The transverse-field Ising model on a gyroelongated square pyramid, at Γ = 1

With Pauli matrices on 9 sites, H = C − Γ Σ Xᵢ and C = Σ J ZᵢZⱼ over 20 bonds:
J = 2 on 1–5, 1–6, 2–6, 2–7, 3–7, 3–8, 4–5, 4–8
J = 1 on 5–6, 5–8, 6–7, 7–8
J = −1 on 1–2, 1–4, 1–9, 2–3, 2–9, 3–4, 3–9, 4–9
Bound the lowest energy E₀.

Bounds are rounded outwards (lower ones down, upper ones up), and the values g(b) are rounded down before they are summed. Errors come from the printed bounds.

C is least, −20, in 2 configurations, such as {5,6,7,8} down, which frustrates 5–6, 5–8, 6–7, 7–8. So −20 − 9×1 = −29 ≤ E₀ ≤ −20. Give each site half of its bonds' energy, of size at most ½Σ|J|. Xᵢ anticommutes with that, so E₀ ≥ −√(1² + 2²) − 4×√(1² + 3²) − 4×√(1² + 3.5²) ≥ −29.446. That ignores frustration. Sharing out only 0.35C, and bounding the rest by C's minimum, E₀ ≥ −0.65×20 − √(1² + 0.7²) − 4×√(1² + 1.05²) − 4×√(1² + 1.225²) ≥ −26.347.

No off-diagonal element is positive, so E₀ ≥ min Hψ/ψ over configurations, for any ψ > 0 (Barta). Take ψ = r^(C/2) with r = 0.722. If flipping site i raises C by 2bᵢ, then Hψ/ψ = Σ g(bᵢ) with g(b) = −b/2 − 0.722ᵇ, which is at least −3.603 at b = 7, −3.142 at 6, −2.697 at 5, −2.272 at 4, −1.877 at 3, −1.522 at 2, −1.222 at 1, −1 at 0, −0.886 at −1, −0.919 at −2, −1.157 at −3, −1.681 at −4, −2.597 at −5, −4.06 at −6, −6.278 at −7. The worst configuration at each value of C:
C | configurations | down spins of the worst | Hψ/ψ
−20 | 2 | {5,6,7,8} | 4g(7) + g(4) + 4g(2) ≥ −22.772
−16 | 8 | {5,6,7} | 2g(7) + 3g(4) + 2g(3) + g(2) + g(−2) ≥ −20.217
−12 | 6 | {1,2,3,4} | 4g(5) + 4g(2) + g(−4) ≥ −18.557
−10 | 24 | {3,5,6,7} | g(7) + g(5) + g(4) + 3g(2) + g(1) + g(0) + g(−3) ≥ −16.517
−8 | 48 | {5,6} | g(7) + 3g(4) + 2g(3) + g(−1) + 2g(−4) ≥ −18.421
−6 | 48 | {1,5,6,7,8} | g(7) + 2g(5) + 3g(2) + 2g(−2) + g(−7) ≥ −21.679
−4 | 20 | {1…5,7} | 2g(6) + 4g(1) + 2g(−2) + g(−4) ≥ −14.691
−2 | 72 | {1,5,6,7} | g(5) + g(4) + g(3) + g(2) + g(1) + g(0) + 2g(−2) + g(−7) ≥ −18.706
0 | 56 | {5} | g(6) + g(4) + 2g(3) + 2g(−1) + 2g(−4) + g(−6) ≥ −18.362
2 | 48 | {1,3…7} | g(6) + g(3) + g(1) + g(0) + g(−1) + 2g(−2) + g(−4) + g(−5) ≥ −14.243
4 | 64 | {1,2,5,6,7,8} | 2g(5) + g(2) + g(0) + 2g(−2) + 2g(−5) + g(−6) ≥ −19.008
6 | 24 | {1,5,6} | g(2) + 2g(1) + 2g(0) + g(−1) + 2g(−4) + g(−7) ≥ −16.492
8 | 48 | {1,3,5,6,7,8} | 2g(3) + g(0) + 4g(−2) + 2g(−7) ≥ −20.986
10 | 32 | {1} | g(2) + g(1) + g(−1) + 2g(−2) + 2g(−3) + 2g(−6) ≥ −15.902
12 | 2 | {} | g(4) + 4g(−1) + 4g(−6) ≥ −22.056
14 | 8 | {1,2,3,5,6,7,8} | g(3) + 3g(−2) + g(−3) + 2g(−5) + 2g(−6) ≥ −19.105
20 | 2 | {1…8} | 4g(−3) + g(−4) + 4g(−6) ≥ −22.549
So Barta's bound is E₀ ≥ −22.772.

The eigenvector certifies −21.35528 ≤ E₀ ≤ −21.35527. It has mean X ≈ 0.29, and weight ≈ 0.78 on the 2 minima of C. Optimized Barta and Rayleigh bounds, with sizes counted after symmetry, and errors from that upper end relative to the 1.35527 that it gains below −20:
  log ψ ∝ C (1 parameter): −22.759 (104%) and −21.036 (24%)
  a weight per bond (4 parameters): −21.539 (14%) and −21.215 (10%)
  + ZᵢZⱼ at distance 2 (8 parameters): −21.457 (7.5%) and −21.304 (3.8%)
  + any function of each bᵢ (17 parameters): −21.3627 (0.55%) and −21.3527 (0.19%)
Minimizing ⟨H⟩ subject only to ⟨O†O⟩ ≥ 0 needs no enumeration. It gives −21.671 (23%; 27 moments) with O spanned by 1 and single Paulis, −21.633 (20%; 66 moments) with bond ZZ too and −21.3581 (0.21%; 426 moments, 0.5 s) with all bond strings.

The two simple lower bounds at other fields, each retuned, with wC shared out among the sites and the rest bounded by C's minimum:
Γ | w | anticommutation ≥ | r | Barta ≥ | E₀ ≤
0.25 | 0.1 | −21.61 | 0.572 | −20.38 | −20.08
3 | 1 | −39.02 | 0.8582 | −34.58 | −31.25
10 | 1 | −94.34 | 0.9514 | −92.63 | −91.12